CO₂²¹⁺ as an isosceles triangle with an apex of 75°: a lower bound from the local energy of a combination of Slater functions

An electron moves around these fixed nuclei, with positions (x, y, z) in bohr:
  1: charge 6 at (−0.118, 0, 0)
  2: charge 8 at (0.025, 0.11, 0)
  3: charge 8 at (0.025, −0.11, 0)
E is the ground-state energy. In atomic units, without the constant repulsion between the nuclei, H = −∇²/2 + V, where V is the sum over the nuclei of −(charge)/(distance from the nucleus). Write Δ for ∇².
A variational calculation with many Gaussians gives E ≈ −112.92 (computed). The task is to prove a lower bound without a basis set.

Terms that are alike share a coefficient, and are written as sums:
  Σ is over all the nuclei
  Σ_A is over nucleus 1
  Σ_B is over nuclei 2 and 3
  Σ_K is over the pairs (1, 2) and (1, 3), 0.18 apart
  Σ_L is over the pair (2, 3), 0.22 apart
Inside a sum, a is the electron's distance from the first nucleus and b from the second. So |∇a| = 1 and Δa = 2/a, and c = ∇a·∇b is the cosine of the angle between the directions to the two nuclei. Also r² = x² + y² + z².

For a positive function P, which may have cusps but no kink across a surface, the local energy of φ = P is
  W = Hφ/φ = V − ΔP/(2P).
For any state ψ, integration by parts gives ⟨ψ|H − W|ψ⟩ = ∫|∇ψ − ψ∇φ/φ|²/2 ≥ 0, so E ≥ inf W (Barta's inequality). If P is a linear combination of fixed functions, W ≥ a given bound is one linear constraint on the coefficients for each point, so the best bound comes from linear programs, and needs no integrals. Only a few constraints are active. Adding a multiple of f to P changes W at the rate ((V − W)f − Δf/2)/P. The sum of these rates, weighted by the active constraints' Lagrange multipliers, is the rate at which the best bound starts to change, so it gives the coefficient's sign. The exception is an f that outgrows P far away, as a negative coefficient would then make P negative. Limits are for ε → 0⁺. Where W diverges, the constraint is that its leading coefficient is not negative, and the rates are those of that coefficient. The rates use the printed coefficients. Multipliers and optimized values are only computed. The multipliers add up to 1, apart from those where W diverges, and negligible ones are left out. “Proved” means that P > 0 and W ≥ the bound were verified for all configurations by interval arithmetic on boxes, with 1/r as a coordinate far away, and with each pole bounded through its coefficient. Proved bounds are rounded down, and the gaps and their percentages come from the bounds and E as printed.

Far away, W tends to −k²/2 if P falls off as exp(−kr), so the bound can only approach E if k ≤ √(−2E) ≈ 15.0. Start with equal orbitals on all the nuclei, P = Σ(exp(−13a)). At a nucleus, W has a pole with coefficient 13/P minus the charge. For one nucleus of each kind:
  nucleus 1: P ≈ 1.192, coefficient 4.906
  nucleus 2: P ≈ 1.153, coefficient 3.275
No pole is negative, and E ≥ −164 is proved, which leaves a gap of 51 to the computed E. W is lowest at (0, 0, 0), 0.11 from nuclei 2 and 3, which is constraint (1).

Each new term comes from a scan of simple ones, with exponents and constants sized from the variational calculation. Every candidate in turn is added, with all the coefficients roughly optimized, and is set aside if that fails or makes them very large. One of the rest is picked by how close its bound comes to the computed E, with a penalty for a long formula. The other candidates shown are sampled afterwards, favouring those that gain, but leaving out any that beat it or nearly tie. Pairs of the candidates shown are tried too, though some may be skipped. A pair is kept only if it looks clearly better than those tried that include the term picked and have no tiny coefficient. The search also tries dropping a term that it added earlier. These tries are reported only when they are adopted.

Round 1. About 70 candidates are tried for a term βf, including these:
  f = exp(−20√(0.05 + r²)), Δf = (400r²/(0.05 + r²) + 20r²/((0.05 + r²)√(0.05 + r²)) − 60/√(0.05 + r²)) exp(−20√(0.05 + r²)).
  f = Σ_B(a² exp(−40a)), Δf = Σ_B((6 − 240a + 1600a²) exp(−40a)).
  f = exp(−20√(0.02 + r²)), Δf = (400r²/(0.02 + r²) + 20r²/((0.02 + r²)√(0.02 + r²)) − 60/√(0.02 + r²)) exp(−20√(0.02 + r²)).
  f = Σ_B(a² exp(−20a)), Δf = Σ_B((6 − 120a + 400a²) exp(−20a)).
  f = Σ_L((a + b) exp(−6.5a − 6.5b)), Δf = Σ_L((2/a − 13(a + b)/a + 2/b − 13(a + b)/b − 26(1 + c) + 84.5(1 + c)(a + b)) exp(−6.5a − 6.5b)). It outgrows P far away, so β ≥ 0.
With all the coefficients optimized again:
  f | rate at (1) | best β | bound
  exp(−20√(0.05 + r²)) | 1.8 | 39 | −135
  Σ_B(a² exp(−40a)) | −0.00045 | no gain (meaning under about 1% of what is left to gain)
  exp(−20√(0.02 + r²)) | 16 | 11 | −131
  Σ_B(a² exp(−20a)) | 0.26 | 49 | −154
  Σ_L((a + b) exp(−6.5a − 6.5b)) | 0.69 | 11 | −159
Keep exp(−20√(0.02 + r²)), so that P = Σ(exp(−13a)) + β exp(−20√(0.02 + r²)).
With β = 10, E ≥ −131.5 is proved, which leaves a gap of 19.

Round 2. About 70 candidates are tried for a term γf, including these:
  f = x exp(−20√(0.02 + r²)), Δf = (400r²x/(0.02 + r²) + 20r²x/((0.02 + r²)√(0.02 + r²)) − 100x/√(0.02 + r²)) exp(−20√(0.02 + r²)).
  f = Σ_B(exp(−40a)), Δf = Σ_B((1600 − 80/a) exp(−40a)).
  f = Σ_K((a² − b²) exp(−20a)), Δf = Σ_K((−120a + 40b²/a + 400a² − 400b² + 80bc) exp(−20a)).
  f = Σ_K(a² exp(−13b)), Δf = Σ_K((6 − 26a²/b + 169a² − 52ac) exp(−13b)). It outgrows P far away, so γ ≥ 0.
  f = Σ_K((b − a) exp(−13b)), Δf = Σ_K((−2/a + 2/b − 52 + 26a/b − 169a + 169b + 26c) exp(−13b)).
With all the coefficients optimized again:
  f | best γ | bound
  x exp(−20√(0.02 + r²)) | −9.7 | −129.7
  Σ_B(exp(−40a)) | −0.054 | −130.8
  Σ_K((a² − b²) exp(−20a)) | 4.5 | −127.6
  Σ_K(a² exp(−13b)) | no gain
  Σ_K((b − a) exp(−13b)) | 1.4 | −123.3
Keep Σ_K((b − a) exp(−13b)), so that P = Σ(exp(−13a)) + β exp(−20√(0.02 + r²)) + γ Σ_K((b − a) exp(−13b)).
With γ = 1.4 and β = 3, E ≥ −123.6 is proved, which leaves a gap of 11.
At the optimum, the active constraints are:
  (1) (0.044, 0.07, 0), 0.044 from nucleus 2: multiplier 0.51
  (2) (−0.05, 0.08, 0), 0.081 from nucleus 2: multiplier 0.49

Round 3. So far k = 13. Try other values in P = Σ(exp(−ka)) + β exp(−20√(0.02 + r²)) + γ Σ_K((b − a) exp(−kb)), optimizing the coefficients for each:
  k = 10: −150.1
  k = 12: −132.0
  k = 13: −123.3
  k = 14: −129.3
  k = 15: −136.9
So k stays at 13.

Round 4. About 70 candidates are tried for a term δf, including these:
  f = Σ_B(exp(−20a)), Δf = Σ_B((400 − 40/a) exp(−20a)).
  f = Σ_B(exp(−40a)).
  f = Σ_B(exp(−13a)), Δf = Σ_B((169 − 26/a) exp(−13a)).
  f = Σ_A(exp(−13a)/(0.5 + a)), Δf = Σ_A((−26/(a(0.5 + a)) + 169/(0.5 + a) − 2/(a(0.5 + a)²) + 26/(0.5 + a)² + 2/(0.5 + a)³) exp(−13a)).
  f = Σ_K(b² exp(−13a)), Δf = Σ_K((6 − 26b²/a + 169b² − 52bc) exp(−13a)). It outgrows P far away, so δ ≥ 0.
  f = Σ_K((a − b)² exp(−6.5a − 6.5b)), Δf = Σ_K((4(a − b)/a − 13(a − b)²/a − 4(a − b)/b − 13(a − b)²/b + 4(1 − c) + 84.5(1 + c)(a − b)²) exp(−6.5a − 6.5b)).
  f = Σ_L(ab exp(−6.5a − 6.5b)), Δf = Σ_L((2a/b + 2b/a − 13a(2 + c) − 13b(2 + c) + 2c + 84.5ab(1 + c)) exp(−6.5a − 6.5b)). It outgrows P far away, so δ ≥ 0.
With all the coefficients optimized again:
  f | rates at (1), (2) | weighted sum | best δ | bound
  Σ_B(exp(−20a)) | 54, −10 | 23 | 0.0061 | −123.2
  Σ_B(exp(−40a)) | −7.8, −19 | −13 | −0.014 | −123.2
  Σ_B(exp(−13a)) | 35, −6.4 | 15 | 0.83 | −121.8
  Σ_A(exp(−13a)/(0.5 + a)) | −31, −22 | −27 | −0.27 | −121.6
  Σ_K(b² exp(−13a)) | −1.1, −2.3 | −1.7 | no gain
  Σ_K((a − b)² exp(−6.5a − 6.5b)) | 0.68, −1.5 | −0.39 | −1.0 | −123.1
  Σ_L(ab exp(−6.5a − 6.5b)) | −0.88, −0.22 | −0.56 | no gain
Keep Σ_A(exp(−13a)/(0.5 + a)), so that P = Σ(exp(−13a)) + β exp(−20√(0.02 + r²)) + γ Σ_K((b − a) exp(−13b)) + δ Σ_A(exp(−13a)/(0.5 + a)).
With δ = −0.27, γ = 1.76 and β = 2.8, E ≥ −121.7 is proved, which leaves a gap of 8.8.
At the optimum, the active constraints are:
  (1) (0.173, 0, 0), 0.18 from nuclei 2 and 3: multiplier 0.94
  (2) (−0.08, 0, 0), 0.038 from nucleus 1: multiplier 0.03
  (3) (0.06, 0.1, 0), 0.036 from nucleus 2: multiplier 0.03

Round 5. About 60 candidates are tried for a term ηf, including these:
  f = x² exp(−13√(0.02 + r²))/(0.02 + r²), Δf = (2/(0.02 + r²) − 91x²/((0.02 + r²)√(0.02 + r²)) − 14x²/(0.02 + r²)² + 169r²x²/(0.02 + r²)² + 65r²x²/((0.02 + r²)²√(0.02 + r²)) + 8r²x²/(0.02 + r²)³) exp(−13√(0.02 + r²)).
  f = r² exp(−13√(0.02 + r²)), Δf = (6 + 169r⁴/(0.02 + r²) + 13r⁴/((0.02 + r²)√(0.02 + r²)) − 91r²/√(0.02 + r²)) exp(−13√(0.02 + r²)). It outgrows P far away, so η ≥ 0.
  f = exp(−20√(0.05 + r²)).
  f = Σ_K(exp(−10.4a − 2.6b)), Δf = Σ_K((−20.8/a − 5.2/b + 6.76(17 + 8c)) exp(−10.4a − 2.6b)).
With all the coefficients optimized again:
  f | rates at (1), (2), (3) | weighted sum | best η | bound
  x² exp(−13√(0.02 + r²))/(0.02 + r²) | 23, 5.6, −2.2 | 22 | 0.071 | −120.2
  r² exp(−13√(0.02 + r²)) | 0.42, −0.37, −0.38 | 0.37 | 3.7 | −120.5
  exp(−20√(0.05 + r²)) | 0.58, −0.50, −1.0 | 0.50 | 4.5 | −119.8
  Σ_K(exp(−10.4a − 2.6b)) | −4.6, 130, −41 | −1.7 | no gain
Keep exp(−20√(0.05 + r²)), so that P = Σ(exp(−13a)) + β exp(−20√(0.02 + r²)) + γ Σ_K((b − a) exp(−13b)) + δ Σ_A(exp(−13a)/(0.5 + a)) + η exp(−20√(0.05 + r²)).
With η = 5, δ = −0.2, γ = 1.4 and β = 3.1, E ≥ −120 is proved, which leaves a gap of 7.1.
At the optimum, the active constraints are:
  (1) (−0.073, 0.055, 0), 0.071 from nucleus 1: multiplier 0.47
  (2) (0.063, 0.079, 0), 0.049 from nucleus 2: multiplier 0.36
  (3) (0.19, 0, 0), 0.20 from nuclei 2 and 3: multiplier 0.17

Round 6. About 60 candidates are tried for a term ζf, including these:
  f = Σ_K(exp(−6.5a − 13b)), Δf = Σ_K((−13/a − 26/b + 211.25 + 169c) exp(−6.5a − 13b)).
  f = Σ_K(exp(−13a)/(0.1 + b)), Δf = Σ_K((−26/(a(0.1 + b)) + 169/(0.1 + b) − 2/(b(0.1 + b)²) + 26c/(0.1 + b)² + 2/(0.1 + b)³) exp(−13a)).
  f = Σ_A(exp(−13a)), Δf = Σ_A((169 − 26/a) exp(−13a)).
  f = Σ_K(exp(−13a − 6.5b)), Δf = Σ_K((−26/a − 13/b + 211.25 + 169c) exp(−13a − 6.5b)).
  f = Σ_A(a³ exp(−13a)), Δf = Σ_A((12a − 104a² + 169a³) exp(−13a)). It outgrows P far away, so ζ ≥ 0.
With all the coefficients optimized again:
  f | rates at (1), (2), (3) | weighted sum | best ζ | bound
  Σ_K(exp(−6.5a − 13b)) | 16, 2.6, −7.8 | 7.1 | 0.26 | −118.6
  Σ_K(exp(−13a)/(0.1 + b)) | 270, −120, −35 | 78 | 0.038 | −118.1
  Σ_A(exp(−13a)) | 11.1, −15.0, −2.25 | −0.57 | no gain
  Σ_K(exp(−13a − 6.5b)) | 36, −10, −4.5 | 13 | 0.25 | −118.0
  Σ_A(a³ exp(−13a)) | −0.12, −0.078, 0.12 | −0.064 | no gain
Keep Σ_K(exp(−13a − 6.5b)), so that P = Σ(exp(−13a)) + β exp(−20√(0.02 + r²)) + γ Σ_K((b − a) exp(−13b)) + δ Σ_A(exp(−13a)/(0.5 + a)) + η exp(−20√(0.05 + r²)) + ζ Σ_K(exp(−13a − 6.5b)).
With ζ = 0.26, η = 13, δ = −0.34, γ = 1.1 and β = 2, E ≥ −118.2 is proved, which leaves a gap of 5.3.

In all, P = Σ(exp(−13a)) + 2 exp(−20√(0.02 + r²)) + 1.1 Σ_K((b − a) exp(−13b)) − 0.34 Σ_A(exp(−13a)/(0.5 + a)) + 13 exp(−20√(0.05 + r²)) + 0.26 Σ_K(exp(−13a − 6.5b))
gives E ≥ −118.2. The gap is 4.7% of the binding energy, −E.